Entropy of the hard-core lattice gas on a two-dimensional net with coordination 3 and 4

The infinite net has sites A, B, C and D in each cell (x,y). The bonds are A–B, A–C(−1,0), A–D(0,−1), B–C, B–D, B–D(0,−1), C–D and their translates, where a bare letter means cell 0. Each site holds n = 0 or 1 particles. The Boltzmann weight has a factor (1 − nᵢnⱼ) for each bond. Z sums these weights on a box of N sites with free boundaries. Bound p = lim (ln Z)/N, the entropy per site.

Bounds are rounded outwards (lower ones down, upper ones up). Gaps and percentages come from the printed numbers.

Give the states 0, 1 independent probabilities (1, 0) on A, B and D; (1/2, 1/2) on C, which breaks no exclusion. No state has an entropy above p, so p ≥ 0.1732.

Order the sites by y, then x, then letter, and write the weight as a product of one factor W per site, which depends on that site and on a few earlier ones, its shield. Summing over the last site turns its W into a number R(shield), and so on backwards, so each site multiplies Z by between min R and max R. Moving a positive factor from some sites in one W to their translates in another leaves p unchanged, and can make R more even. Each site is numbered 0, and its shield 1, 2, … is the first k of its list, but always includes those before the semicolon, with which it interacts.
A: C(−1,0), D(0,−1); D(1,−1), D(−1,0), D(2,−1), D(−2,0), D(3,−1), D(−3,0), D(4,−1)
B: A, D(0,−1); D(1,−1), D(−1,0), D(2,−1), D(−2,0), D(3,−1), D(−3,0), D(4,−1)
C: B; D(1,−1), D(−1,0), D(2,−1), D(−2,0), D(3,−1), D(−3,0), D(4,−1), D(−4,0)
D: C, B; D(−1,0), D(1,−1), D(2,−1), D(−2,0), D(3,−1), D(−3,0), D(4,−1)
States that break an exclusion within the shield cannot occur, and are left out.

With nothing moved, only the sites that interact with site 0 matter.
A: W = (1 − n₀n₁)(1 − n₀n₂), so R(00) = 2, R(01) = R(10) = R(11) = 1.
B: With the exclusion already obeyed on 1–2, W = (1 − n₀n₁)(1 − n₀n₂), so R(00) = 2, R(01) = R(10) = 1.
C: W = (1 − n₀n₁), so R(0) = 2, R(1) = 1.
D: With the exclusion already obeyed on 1–2, W = (1 − n₀n₁)(1 − n₀n₂), so R(00) = 2, R(01) = R(10) = 1.
Hence 1 × 1 × 1 × 1 ≤ e^(4p) ≤ 2 × 2 × 2 × 2, and 0.000 ≤ p ≤ 0.694.

At k = 1, move factors from 1 of A to 0 of C; 2 of A to 0 of D; 1 of B to 0 of A; 2 of B to 0 of D; 1 of C to 0 of B; 2 of D to 0 of B and 1 of D to 0 of C.
A: W = (1 − n₀n₁)(1 − n₀n₂) · (13/10)^(n₁ + n₂) · (7/10)^n₀, so R(00) = 1 + 7/10 = 17/10, R(01) = R(10) = 13/10, R(11) = 169/100.
B: With the exclusion already obeyed on 1–2, W = (1 − n₀n₁)(1 − n₀n₂) · (10/7)^(n₁ + n₂) · (2/3)^n₀ · (11/17)^n₀, so R(00) = 1 + 22/51 = 73/51, R(01) = R(10) = 10/7.
C: W = (1 − n₀n₁) · (10/13)^n₀ · (3/2)^n₁ · (11/17)^n₀, so R(0) = 1 + 110/221 = 331/221, R(1) = 3/2.
D: With the exclusion already obeyed on 1–2, W = (1 − n₀n₁)(1 − n₀n₂) · (10/13)^n₀ · (7/10)^n₀ · (17/11)^(n₁ + n₂), so R(00) = 1 + 7/13 = 20/13, R(01) = R(10) = 17/11.
Hence 13/10 × 10/7 × 331/221 × 20/13 ≤ e^(4p) ≤ 17/10 × 73/51 × 3/2 × 17/11, and 0.363 ≤ p ≤ 0.433.

At k = 2, move factors from 1 of A to 0 of C; 2 of A to 0 of D; 1 of B to 0 of A; 2 of B to 0 of D; 1 of C to 0 of B; 2 of D to 0 of B; 1 of D to 0 of C and 1,2 of A to 0,2 of C.
A: W = (1 − n₀n₁)(1 − n₀n₂) · (5/3)^(n₁ − n₁n₂ + n₂) · (2/3)^n₀, and R = 1 + 2/3 = 5/3 always.
B: With the exclusion already obeyed on 1–2, W = (1 − n₀n₁)(1 − n₀n₂) · (3/2)^(n₁ + n₂) · (7/10)^n₀ · (5/7)^n₀, and R = 1 + 1/2 = 3/2 always.
C: W = (1 − n₀n₁) · (3/5)^(n₀ − n₀n₂) · (10/7)^n₁ · (5/7)^n₀, so R(00) = R(10) = R(11) = 1 + 3/7 = 10/7, R(01) = 1 + 5/7 = 12/7.
D: With the exclusion already obeyed on 1–2, W = (1 − n₀n₁)(1 − n₀n₂) · (3/5)^n₀ · (2/3)^n₀ · (7/5)^(n₁ + n₂), and R = 1 + 2/5 = 7/5 always.
Hence 5/3 × 3/2 × 10/7 × 7/5 ≤ e^(4p) ≤ 5/3 × 3/2 × 12/7 × 7/5, and 0.402 ≤ p ≤ 0.448.

Next, arbitrary moved factors are optimized for each side separately, the lower one by a local search. The upper bound is then the Markov entropy decomposition, which replaces the entropy per site by that of a site given its shield. Gaps are relative to Δ ≈ 0.409, the midpoint of the best bounds.
k | shield states | p ≥ | p ≤ | gap/Δ | time
1 | 12 | 0.402 | 0.429 | 6.6% | 0.1 s
2 | 14 | 0.4023 | 0.4101 | 1.9% | 0.1 s
3 | 28 | 0.4075 | 0.4090 | 0.37% | 0.2 s
4 | 52 | 0.40860 | 0.40888 | 0.068% | 0.2 s
5 | 104 | 0.408635 | 0.408716 | 0.020% | 0.2 s
6 | 208 | 0.4086743 | 0.4086841 | 0.0024% | 0.4 s
7 | 416 | 0.4086798 | 0.4086826 | 0.00068% | 0.6 s
8 | 832 | 0.40868092 | 0.40868128 | 8.8×10⁻⁵% | 2 s
9 | 1,664 | 0.408680992 | 0.408681084 | 2.2×10⁻⁵% | 8 s

The Bethe approximation, 0.4196, lies 2.7% of Δ above the best upper bound. At k = 7, the upper bound is 0.694 with nothing moved, 0.4290 with one-site factors, 0.408841 with pairs, 0.4086838 with triples and 0.4086826 with four-site factors, as with all factors.

The local distribution that attains the k = 9 upper bound has, uncertified, ⟨nᵢ⟩ = 0.217, against 0.125 in the product state. With an added weight w^(nᵢ) for each site, w = 500/501 gives p ≤ 0.408247049 and w = 501/500 gives p ≤ 0.409115367. As p is convex in ln w, with slope ⟨nᵢ⟩, chords to p ≥ 0.408680992 prove 0.21718 ≤ ⟨nᵢ⟩ ≤ 0.21741, averaged over sites.